Casimir bounds for Ni₆Gd₃ as a 9-site fragment of the face-centred cubic lattice

Sites 1, 2, 4, 5, 6, 8 are Ni²⁺ (s = 1); sites 3, 7, 9 are Gd³⁺ (s = 7/2). H = Σ J Sᵢ·Sⱼ over 13 bonds (model values, cm⁻¹):
J = 4 on 1–2, 1–5, 1–6, 2–6, 4–5, 4–8, 5–6
J = −2 on 3–4, 3–8, 4–9, 5–9, 7–8, 8–9
Bound E₀, the lowest of its 373,248 energies, by splitting H into solvable pieces.

Bounds are rounded outwards (lower ones down, upper ones up). Gaps, the slack and its shares come from the printed numbers.

If H is a sum of pieces, E₀ is at least the sum of their lowest eigenvalues. S(A) sums the spins on the sites A, so S(A)² = Σ s(s+1) + 2Σ Sᵢ·Sⱼ. Two such spins of sizes a and b, coupled to c (written a ⊗ b → c), have S(A)·S(B) = [c(c+1) − a(a+1) − b(b+1)]/2. Images are under (1 6).

Minimizing each bond, E₀ ≥ −7×4×1×(1 + 1) − 6×2×1×(7/2) = −98. That would need S₁·S(2,5,6) = −3×2 = −6, below its minimum −4.

A star is a site with some of its neighbours. A linear program shares the couplings among stars:
  2 S₁·S(2,5,6) ≥ −2×1×(3 + 1) = −8; likewise S₆·S(1,2,5)
  2 S₁·S(2,5) ≥ −2×1×(2 + 1) = −6; likewise S₆·S(2,5)
  4 S₄·S(5,8) ≥ −4×1×(2 + 1) = −12
  −2 S₃·S₄ ≥ −2×(7/2)×1 = −7
  −2 S₃·S₈ ≥ −2×(7/2)×1 = −7
  −2 S₄·S₉ ≥ −2×1×(7/2) = −7
  −2 S₅·S₉ ≥ −2×1×(7/2) = −7
  −2 S₇·S₈ ≥ −2×(7/2)×1 = −7
  −2 S₈·S₉ ≥ −2×1×(7/2) = −7
Pairs in several pieces get their full J: 2×2 = 4 on 1–2, 1–5, 1–6 (and pairs equivalent by symmetry). So E₀ ≥ −2×8 − 2×6 − 12 − 7 − 7 − 7 − 7 − 7 − 7 = −82. No weights do better: ⟨Sᵢ·Sⱼ⟩ = −1.5 on 1–2, 1–5, 2–6, 5–6; −1 on 1–6, 4–5; 3.5 on 3–4, 3–8, 4–9, 5–9, 7–8, 8–9; −2 on 4–8 obeys all such inequalities at this energy. But it makes S(1,2,6)² = 6 + 2×(−2×1.5 − 1) = −2, below its minimum 0.

Adding triangles:
  2 S(1,2,6)² ≥ 0
  4 S₄·S(5,8) ≥ −4×1×(2 + 1) = −12
  4 S₅·S(1,6) ≥ −4×1×(2 + 1) = −12
  −2 S₃·S₄ ≥ −2×(7/2)×1 = −7
  −2 S₃·S₈ ≥ −2×(7/2)×1 = −7
  −2 S₄·S₉ ≥ −2×1×(7/2) = −7
  −2 S₅·S₉ ≥ −2×1×(7/2) = −7
  −2 S₇·S₈ ≥ −2×(7/2)×1 = −7
  −2 S₈·S₉ ≥ −2×1×(7/2) = −7
Subtract the squares' s(s+1) terms, 6×2 = 12. So E₀ ≥ −12 − 12 − 7 − 7 − 7 − 7 − 7 − 7 − 12 = −78. Bicliques such as S(1,6)·S(2,5) gain nothing.

S(A)², S(B)² and S(A)·S(B) commute, so mixed pieces are solvable too, bonded or not:
  −0.4 S₉·S(4,5,8) + 0.25 S(4,5,8)² is least at 7/2 ⊗ 2 → 11/2: −0.4×7 + 0.25×6 = −1.3
  4 S₂·S(1,6) + S(1,6)² is least at 1 ⊗ 2 → 1: 4×(−3) + 6 = −6
  −2 S₃·S(4,8) + 1.75 S(4,8)² is least at 7/2 ⊗ 2 → 11/2: −2×7 + 1.75×6 = −3.5
  4 S₅·S(1,6) + S(1,6)² is least at 1 ⊗ 2 → 1: 4×(−3) + 6 = −6
  −1.6 S₉·S(4,5) + 1.75 S(4,5)² is least at 7/2 ⊗ 1 → 9/2: −1.6×3.5 + 1.75×2 = −2.1
  −0.5 S₅·S₈ ≥ −0.5×1×1 = −0.5
  −2 S₇·S₈ ≥ −2×(7/2)×1 = −7
  −1.6 S₈·S₉ ≥ −1.6×1×(7/2) = −5.6
Pairs in several pieces get their full J: 2×2 = 4 on 1–6; 3.5 + 0.5 = 4 on 4–5, 4–8; −0.4 − 1.6 = −2 on 4–9, 5–9, 8–9; 0.5 − 0.5 = 0 on 5–8. Subtract the squares' s(s+1) terms, 11.75×2 = 23.5. So E₀ ≥ −1.3 − 6 − 3.5 − 6 − 2.1 − 0.5 − 7 − 5.6 − 23.5 = −55.5.

Any state's mean energy bounds E₀ from above. A collinear state with 2, 3, 4, 5, 7, 8, 9 down frustrates 1–6, 4–5, 4–8 and gives −6×7 − 4×4 + 3×4 = −46. In a coupled state Sᵢ acts as gᵢS(A) (projection theorem), with g = 1 at first. Joining A to B adds the energy K times the product S(A)·S(B), where K = Σ J gᵢgⱼ over the bonds between them:
  Align S(1,6) to 2: g = 1/2, inner bonds 4×1 = 4.
  Align S(2,5) to 2: g = 1/2.
  Align S(3,4,7,8,9) to 25/2: g = 2/25 for s = 1 and 7/25 for s = 7/2, inner bonds −5×2×3.5 + 4×1 = −31.
  S(1,6) with S(2,5), 2 ⊗ 2 → 0: product (0 − 6 − 6)/2 = −6, K = 4×4×(1/2)×(1/2) = 4, energy −24.
So E₀ ≤ 4 − 31 − 24 = −51, with S = 25/2 carried by S(3,4,7,8,9).

method | certified E₀ | relative gap to −52.962
13 bonds | ≥ −98.000 | 85%
+ 47 stars | ≥ −82.000 | 55%
+ 5 triangles | ≥ −78.000 | 47%
+ 3 bicliques | ≥ −78.000 | 47%
8 pieces as above | ≥ −55.500 | 4.8%
best mixed pieces found (0.6 s) | ≥ −55.169 | 4.2%
SDP, ⟨O†O⟩ ≥ 0 for O linear in the spins (29 moments, <0.1 s) | ≥ −77.620 | 47%
SDP, O quadratic (492 moments, 0.2 s) | ≥ −53.433 | 0.89%
collinear | ≤ −46.000 | 13%
coupled | ≤ −51.000 | 3.7%
matrix-product state (15 multiplets kept, S = 25/2, 0.9 s) | ≤ −52.962 | 0

Uncertified ⟨Sᵢ·Sⱼ⟩, averaged over images, in the matrix-product state (coupled state in brackets): −1.48 (−1.50) on 1–2, −1.42 (−1.50) on 1–5, 1.00 (1.00) on 1–6, 3.40 (3.50) on 3–4, 3.46 (3.50) on 3–8, 0.12 (0.00) on 4–5, 0.93 (1.00) on 4–8, 3.16 (3.50) on 4–9, 1.95 (0.00) on 5–9, 3.49 (3.50) on 7–8, 3.49 (3.50) on 8–9. The last split's slack, −52.962 + 55.5 = 2.538, divides among its pieces by how far their means in that state (from unrounded correlations) exceed their minima:
piece | mean | minimum | share with images
−1.6 S₉·S(4,5) + 1.75 S(4,5)² | −0.75 | −2.1 | 53%
4 S₅·S(1,6) + S(1,6)² | −5.36 | −6 | 25%
−0.5 S₅·S₈ | −0.25 | −0.5 | 10%
−0.4 S₉·S(4,5,8) + 0.25 S(4,5,8)² | −1.17 | −1.3 | 5%
4 S₂·S(1,6) + S(1,6)² | −5.88 | −6 | 5%
−2 S₃·S(4,8) + 1.75 S(4,8)² | −3.483 | −3.5 | 1%
−2 S₇·S₈ | −6.983 | −7 | 1%
−1.6 S₈·S₉ | −5.589 | −5.6 | <0.5%